A particle in a polyiamond of 45 triangles

·· ·· ·· ▼A ▲B ▼C ▲D ▼E ▲F ·· ▲G ··
·· ▲H ▼I ▲J ▼K ▲L ▼M ▲N ▼O ▲P ▼Q ▲R
▲S ▼T ▲U ▼V ▲W ▼X ▲Y ▼Z ▲a ▼b ▲c ▼d
▼e ▲f ▼g ▲h ▼i ▲j ▼k ▲l ▼m ·· ▼n ··
·· ▼o ▲p ▼q ▲r ▼s ·· ·· ·· ·· ·· ··

These equilateral triangles of side 1 are joined along their common edges. Bound the lowest eigenvalue λ₁ of the continuum −∇² with hard walls. Is the uncorrected Crouzeix–Raviart level a lower bound?

Bounds are rounded outwards (lower ones down, upper ones up), and the tabulated levels μ are rounded down. Gaps and percentages come from the printed numbers.

The area is 45√3/4, so Faber–Krahn gives λ₁ ≥ 0.9324. Along the three lattice directions, chord lengths ℓ are at most (6, 5, 4) in J, K, L, M, N, O, U, V, W, X, Y and Z; (5, 5, 4) in g, h, i, j and k; (6, 4, 4) in P, a and b. Each chord costs at least π²/ℓ², |∇ψ|² is 2/3 of the three squared derivatives' sum, and no triangle, listed or not, has a smaller Σ1/ℓ² than the first, so λ₁ ≥ (2π²/3)(1/36 + 1/25 + 1/16) ≥ 0.8571.

Crouzeix–Raviart functions are linear on each triangle and match only at edge midpoints. Their lowest level μ obeys μu = 16u − 4s, where s sums u over the other edges of an edge's two triangles. By Collatz–Wielandt, the largest s/u for any positive u on the 57 inner edges bounds μ from below:

edge | u | s | s/u ≤
AB | 21 | 27 + 50 = 77 | 3.667
BC | 27 | 21 + 50 + 30 = 101 | 3.741
BK | 50 | 21 + 27 + 63 + 76 = 187 | 3.740
CD | 30 | 27 + 28 + 56 = 111 | 3.700
DE | 28 | 30 + 56 + 17 = 103 | 3.679
DM | 56 | 30 + 28 + 79 + 72 = 209 | 3.733
EF | 17 | 28 + 32 = 60 | 3.530
FO | 32 | 17 + 59 + 43 = 119 | 3.719
GQ | 12 | 29 + 13 = 42 | 3.500
HI | 17 | 23 + 40 = 63 | 3.706
HT | 23 | 17 + 22 + 46 = 85 | 3.696
IJ | 40 | 17 + 63 + 69 = 149 | 3.725
JK | 63 | 50 + 40 + 69 + 76 = 235 | 3.731
JV | 69 | 40 + 63 + 69 + 85 = 257 | 3.725
KL | 76 | 50 + 63 + 79 + 91 = 283 | 3.724
LM | 79 | 56 + 76 + 91 + 72 = 295 | 3.735
LX | 91 | 76 + 79 + 94 + 91 = 340 | 3.737
MN | 72 | 56 + 79 + 59 + 73 = 267 | 3.709
NO | 59 | 32 + 72 + 73 + 43 = 220 | 3.729
NZ | 73 | 72 + 59 + 80 + 62 = 273 | 3.740
OP | 43 | 32 + 59 + 29 + 39 = 159 | 3.698
PQ | 29 | 12 + 43 + 39 + 13 = 107 | 3.690
Pb | 39 | 43 + 29 + 44 + 29 = 145 | 3.718
QR | 13 | 12 + 29 + 7 = 48 | 3.693
Rd | 7 | 13 + 13 = 26 | 3.715
ST | 22 | 23 + 11 + 46 = 80 | 3.637
Se | 11 | 22 + 19 = 41 | 3.728
TU | 46 | 23 + 22 + 69 + 57 = 171 | 3.718
UV | 69 | 69 + 46 + 57 + 85 = 257 | 3.725
Ug | 57 | 46 + 69 + 41 + 57 = 213 | 3.737
VW | 85 | 69 + 69 + 94 + 84 = 316 | 3.718
WX | 94 | 91 + 85 + 84 + 91 = 351 | 3.735
Wi | 84 | 85 + 94 + 68 + 67 = 314 | 3.739
XY | 91 | 91 + 94 + 80 + 73 = 338 | 3.715
YZ | 80 | 73 + 91 + 73 + 62 = 299 | 3.738
Yk | 73 | 91 + 80 + 59 + 41 = 271 | 3.713
Za | 62 | 73 + 80 + 44 + 34 = 231 | 3.726
ab | 44 | 39 + 62 + 34 + 29 = 164 | 3.728
am | 34 | 62 + 44 + 21 = 127 | 3.736
bc | 29 | 39 + 44 + 13 + 12 = 108 | 3.725
cd | 13 | 7 + 29 + 12 = 48 | 3.693
cn | 12 | 29 + 13 = 42 | 3.500
ef | 19 | 11 + 41 + 19 = 71 | 3.737
fg | 41 | 57 + 19 + 19 + 57 = 152 | 3.708
fo | 19 | 19 + 41 + 11 = 71 | 3.737
gh | 57 | 57 + 41 + 68 + 46 = 212 | 3.720
hi | 68 | 84 + 57 + 46 + 67 = 254 | 3.736
hq | 46 | 57 + 68 + 22 + 23 = 170 | 3.696
ij | 67 | 84 + 68 + 59 + 39 = 250 | 3.732
jk | 59 | 73 + 67 + 39 + 41 = 220 | 3.729
js | 39 | 67 + 59 + 17 = 143 | 3.667
kl | 41 | 73 + 59 + 21 = 153 | 3.732
lm | 21 | 34 + 41 = 75 | 3.572
op | 11 | 19 + 22 = 41 | 3.728
pq | 22 | 46 + 11 + 23 = 80 | 3.637
qr | 23 | 46 + 22 + 17 = 85 | 3.696
rs | 17 | 39 + 23 = 62 | 3.648

So μ ≥ 16 − 4×101/27 = 28/27, from BC. Liu's bound 1/λ₁ ≤ 1/μ + (0.1893h)² allows for what such functions miss on triangles of side h. With h = 1 it gives λ₁ ≥ 0.9998. From above, take a continuous piecewise linear ψ with these values on the lattice with h = 1/2, where dots lie on the wall:

             ·   ·   ·   ·   ·   ·   ·       ·
               ·   2   5   6   5   4   ·   ·   ·
         ·   ·   ·   8  11  11   9   5   ·   1   ·
       ·   4   7  11  15  16  14  11   6   3   1   ·
     ·   5  10  14  18  19  18  15  10   6   3   1   ·
   ·   5  10  15  19  20  19  16  12   7   3   1   ·
 ·   3   8  13  17  19  18  15  11   6   ·   1   ·
   ·   5   9  13  15  14  11   7   4   ·   ·   ·
     ·   5   8  10  10   7   ·   ·   ·       ·
       ·   3   5   5   4   ·
         ·   ·   ·   ·   ·

With Σψ² = 8075 and Σψψ′ = 22350 over neighbouring pairs, λ₁ ≤ 32(24225 − 22350)/(24225 + 22350) ≤ 1.289. On finer meshes, the same two methods give:

h | edges | μ | lower | upper | gap/upper | time
1/2 | 249 | 1.1707 | 1.158 | 1.280 | 9.5% | 20 ms
1/4 | 1038 | 1.19777 | 1.1945 | 1.2387 | 3.6% | 40 ms
1/8 | 4236 | 1.20866 | 1.2078 | 1.2247 | 1.4% | 0.1 s
1/16 | 17112 | 1.21306 | 1.21285 | 1.21949 | 0.54% | 1.5 s (also bounding λ₂ to λ₅)

Given λ₂ ≥ 2.27 from the last mesh, Lehmann–Goerisch with 2901 quartic functions narrows this to 1.216136 ≤ λ₁ ≤ 1.216169.

At h = 1, μ ≈ 1.107. With λ₁ ≈ 1.21615, and from h = 1 to 1/16, μ/λ₁ − 1 is −9.0%, −3.7%, −1.5%, −0.62% and −0.25%. So μ isn't seen to exceed λ₁ on these meshes, though only Liu's term guarantees a bound. That term accounts for 22% of the slack at h = 1/2 and 6.4% at 1/16.